Casimir inequalities for the spin-(3/2, ½) Heisenberg two-leg ladder

Each cell n ∈ ℤ has spins aₙ and bₙ of lengths 3/2 and ½ (ħ = 1), and

H = Σₙ [−2 (aₙ·aₙ₊₁ + bₙ·bₙ₊₁) + 3 aₙ·bₙ].

Bound the ground-state energy per cell, e, in exact rationals by adding angular momenta.

Bounds and percentage ranges are rounded outwards (lower ends down, upper ends up), but a fraction's decimal after ≈ is rounded to the nearest. The gap and percentages come from the printed bounds.

Averaged over n, let x = ⟨aₙ·aₙ₊₁⟩, y = ⟨bₙ·bₙ₊₁⟩ and z = ⟨aₙ·bₙ⟩, so that e = −2x − 2y + 3z. A block here is two groups of spins, with one coupling inside each and one between them. The pairs in a group of total length A add up to [A(A + 1) − Σs(s + 1)]/2, and groups of lengths A ≥ B have a scalar product in [−B(A + 1), AB]. A block's lowest level is a linear inequality on the means, and a linear program combines these.

Single bonds give x ≤ 9/4, y ≤ 1/4 and z ≥ −5/4, so e ≥ −9/2 − 1/2 − 15/4 = −35/4 = −8.75. Such blocks of three, four, five or six gain nothing in x, y and z alone.

All two-group blocks of up to six among seven consecutive spins (ordered a₁, b₁, a₂, …), with 10 unknowns, stay at −35/4.

From above, take products of blocks in which two groups at full length are coupled to their least total spin. The projection theorem gives the moments, and a bond between blocks has their product. Periods of 1, 2, 3 and 4 cells were searched.
- Single spins, repeated every cell: point a₁ up and b₁ down. Then x = 9/4, y = 1/4 and z = −3/4, so e ≤ −29/4 = −7.25.
- Pairs: nothing lower was found.
- Up to five spins, repeated every two cells: couple a₁ + a₂ (spin 3) with b₁ + b₂ (spin 1) to total spin 2, pointing up, so that, for example, ⟨a₁·b₁⟩ = −1, ⟨aᶻ₁⟩ = 4/3 and ⟨bᶻ₁⟩ = −1/3. Then x = (9/4 + 16/9)/2 = 145/72, y = (1/4 + 1/9)/2 = 13/72 and z = −1, so e ≤ −133/18 ≈ −7.3889.

Numerically, locally translation-invariant density matrices on 8 spins certify e ≥ −8.039 (1 s for the best cluster tried), and a matrix-product state of bond dimension 32 certifies e ≤ −8.012 (0.5 s). The gap between the rational bounds −35/4 and −133/18 is 1.36, about 17% of |e| ≈ 8.012. By the numerical bounds, the rational lower bound's own error is 52 to 55% of that gap.

The matrix-product state has x = 2.1315, y = 0.2121 and z = −1.1085 (uncertified). Its excess over −35/4 is the sum of each inequality's slack times its multiplier:

inequality | slack | multiplier | product
x ≤ 9/4 | 0.1185 | 2 | 0.2370
y ≤ 1/4 | 0.0379 | 2 | 0.0758
z ≥ −5/4 | 0.1415 | 3 | 0.4245

These products, from the rounded means, add up to 0.7373.